A biaxial molecular magnet of spin 12 in a field along its hard axis: bounds from sums of squares

A giant spin has the anisotropy D S_z² + E′(S_x² − S_y²), with D = −1 and E′ = 0.1, so that z is its easy axis and x its hard one. The Zeeman field is (30, 0, 0). On the 25 states of S = 12, with [S_x, S_y] = iS_z,
H = 0.1 S_x² − 0.1 S_y² − S_z² − 30 S_x.
Bound the lowest eigenvalue E.

Bounds are rounded outwards (lower ones down, upper ones up). Gaps and percentages come from the printed numbers, unless stated otherwise.

A coherent state along the unit vector n has ⟨S_x²⟩ = 138 n_x² + 6, so ⟨H⟩ = 13.8 n_x² − 13.8 n_y² − 138 n_z² − 360 n_x − 6. At n = (1, 0, 0), E ≤ −352.20. At the unrounded minimum the curvatures of ⟨H⟩/S are 4.700 and 25.40, so harmonic fluctuations would lower its −352.200 by (√25.40 − √4.700)²/4, to −354.262 (uncertified). With m the projection on the unrounded best n, the states m = 11 and 10 lie 15.1 and 31.4 above m = 12, and |⟨12|H|10⟩| ≈ 7.48. Mixing m ≥ 10 gives E ≤ −353.889, m ≥ 8 gives E ≤ −354.107 and m ≥ 4 gives E ≤ −354.128.

Berezin–Lieb. H is an integral over coherent-state projectors, which resolve the identity, of a function found by S_x → 13 n_x and S_x² → 13·13.5 n_x² − 6.5. So E is at least that function's minimum on the sphere. The function is 17.55 n_x² − 17.55 n_y² − 175.5 n_z² − 390 n_x + 6.5. Adding 177.255 (n² − 1) and completing squares, E ≥ 6.5 − 177.255 − 195²/194.805 ≥ −365.96.

Real squares. Adding 1.1 times the Casimir S_x² + S_y² + S_z² = 156 gives H + 171.6 = 1.2 S_x² + S_y² + 0.1 S_z² − 30 S_x. Completing each square, E ≥ −171.6 − 15²/1.2 ≥ −359.10. Equality would need the sharp values S_x = 12.5, S_y = 0 and S_z = 0, against ΔS_y ΔS_z ≥ |⟨S_x⟩|/2 = 6.25.

Complex squares are positive too, and bring in the commutators:
A = 1.26 S_x − 14.795, A†A = 1.5876 S_x² − 37.2834 S_x + 218.892025,
B = 0.16 S_z − 0.41 iS_y, B†B = 0.1681 S_y² + 0.0256 S_z² − 0.0656 S_x.
With 1.16 times the Casimir,
H + 180.96 = 1.26 S_x² + 1.06 S_y² + 0.16 S_z² − 30 S_x = A†A/1.26 + B†B/0.16 + r S_y² − 14.795²/1.26,
where r = 1.06 − 0.41²/0.16 ≈ 0.0094 > 0. So E ≥ −180.96 − 14.795²/1.26 ≥ −354.69.

Diagonalization gives E ≤ −354.12879, which is about 1.93 below the best coherent state's −352.200. Gaps are shares of that 1.93. The ground state's unrounded moments give ⟨A†A/1.26⟩ ≈ 0.40, ⟨B†B/0.16⟩ ≈ 0.13 and ⟨r S_y²⟩ ≈ 0.027. The harmonic estimate is too low by 6.9%. The best sums of squares of polynomials of degree d in the spin give these bounds, beside the (uncertified) moments of their dual solutions. Each row has its own certificate, which isn't printed, so d = 1 can beat the rounded squares above.
d | operators | E ≥ | gap | ⟨S_x²⟩ | ⟨S_y²⟩ | ⟨S_z²⟩ | ⟨S_x⟩ | time
1 | 4 | −354.66141 | 28% | 138.48 | 2.27 | 15.25 | 11.77 | 20 ms
2 | 9 | −354.12893 | 0.0073% | 140.90 | 2.89 | 12.20 | 11.86 | 50 ms
exact | – | −354.12880 | – | 140.91 | 2.89 | 12.20 | 11.86 | –

For other spins, with the linear terms multiplied by S/12, the energy, that scale and each method's gap are below. The row S = 12 uses the figures above, and the others unrounded ones.
S | E ≤ | scale | Berezin–Lieb | real squares | d = 1 | d = 2
3 | −23.55 | 0.309 | 1230% | 396% | 106% | ≤0.01%
6 | −90.51 | 0.815 | 762% | 306% | 53% | ≤0.01%
12 | −354.12 | 1.93 | 613% | 258% | 28% | 0.0073%
24 | −1399.87 | 4.27 | 559% | 230% | 15% | ≤0.01%
48 | −5565.07 | 9.08 | 527% | 214% | 7.6% | ≤0.01%